Random pinning in a harmonic honeycomb lattice: the zero-point energy

Atoms of mass 1 on the infinite honeycomb lattice have one displacement x each. A site has 3 neighbours. A bond costs ½K(x_i − x_j)², with K = 1, and each site has a tether ½x². Independently, with probability 1/2, each tether has its stiffness multiplied by 16.
Bound the quantum ground-state energy per atom, e, with ħ = 1.

Bounds and ranges, including those in percent, are rounded outwards (lower ends down, upper ends up). Gaps and other percentages come from the printed bounds.

Let ξ = 1 or 16 be the factor on a tether's stiffness, so that ξ_k = ⟨ξᵏ⟩ = 17/2, 257/2, 4097/2, 65537/2. With D the force-constant matrix in mass-weighted coordinates, e = ½ tr √D per atom. This is 0.973614 to 0.973615 if every ξ = 1, and 2.177175 to 2.177176 if every ξ = 16. It is jointly concave in the ξ's and, as a trace norm, jointly convex in their square roots. By Jensen's inequality, the uniform crystal with ξ = 17/2 gives e ≤ 1.691, and that with ξ = 25/4 = ⟨√ξ⟩² gives e ≥ 1.513. Raising one ξ lowers D^(−1/2), and with it the slope of e in any other, so e is also concave in the probability. Two pure domains thus give e ≥ 1/2 × 0.973614 + 1/2 × 2.177175 ≥ 1.575.

At most μ₀ = 1 mode per atom can have ω > 0. The moments μ_k = tr Dᵏ per atom are sums over closed walks on the atoms. Staying has the weight (3 + ξ)/m, and stepping along a bond −K/m. Using one tether j times brings a factor ξ_j:
μ₁ = 3 + ξ₁ = 23/2
μ₂ = 12 + 6ξ₁ + ξ₂ = 383/2
μ₃ = 54 + 36ξ₁ + 9ξ₂ + ξ₃ = 3565
μ₄ = 258 + 216ξ₁ + 66ξ₂ + 6ξ₁² + 12ξ₃ + ξ₄ = 68359

Now 2e sums ω over the modes, and μ_k sums ω²ᵏ. By Hölder's inequality, e ≤ ½√(μ₀μ₁) ≤ 1.6956 and e ≥ ½√(μ₁³/μ₂) ≥ 1.4090. Polynomials that are nonnegative for ω ≥ 0 and have no odd power beyond ω, summed over the modes, do better:
(ω − 2)²(ω − 4)²(ω² + 12ω + 44) = ω⁶ − 48ω⁴ + 1200ω² − 3456ω + 2816 ≥ 0, so 6912e ≤ 2816μ₀ + 1200μ₁ − 48μ₂ + μ₃, or e ≤ 1.5899.
ω(ω − 3)²(ω − 4)²(61ω³ + 854ω² + 4309ω + 8232) = 61ω⁸ − 3194ω⁶ + 64621ω⁴ − 762480ω² + 1185408ω ≥ 0, so 2370816e ≥ 762480μ₁ − 64621μ₂ + 3194μ₃ − 61μ₄, or e ≥ 1.5228.

Such polynomials with n double roots need the moments up to μ_2n, and the best roots are Gauss nodes. The moments are exact, from an expansion in the fluctuations of ξ with the listed number of terms.
n | μ_2n/μ_(2n−1) | terms | e ≥ | e ≤ | gap/upper bound | seconds from n − 1 to n
2 | 19.2 | 17 | 1.5602 | 1.5829 | 1.4% | 0.002
3 | 19.5 | 50 | 1.5733 | 1.5805 | 0.46% | 0.002
4 | 19.6 | 137 | 1.57833 | 1.57944 | 0.070% | 0.002
5 | 19.7 | 365 | 1.57898 | 1.57938 | 0.025% | 0.004
6 | 19.9 | 950 | 1.579278 | 1.579345 | 0.0042% | 0.006
8 | 20.1 | 6170 | 1.579336 | 1.579342 | 0.00038% | 0.03
In all, 1.579336 ≤ e ≤ 1.579342.

The random mixture lies 0.250% to 0.251% above two pure domains. At other probabilities, with n = 14:
probability | μ₁ | μ₂ | e ≥ | e ≤ | excess over domains
0.1 | 5.5 | 53.5 | 1.095470 | 1.095471 | 0.137% to 0.138%
0.25 | 7.75 | 105.25 | 1.277562 | 1.277563 | 0.239% to 0.240%
0.75 | 15.25 | 277.75 | 1.879158 | 1.879159 | 0.153% to 0.154%
0.9 | 17.5 | 329.5 | 2.058176 | 2.058177 | 0.065% to 0.067%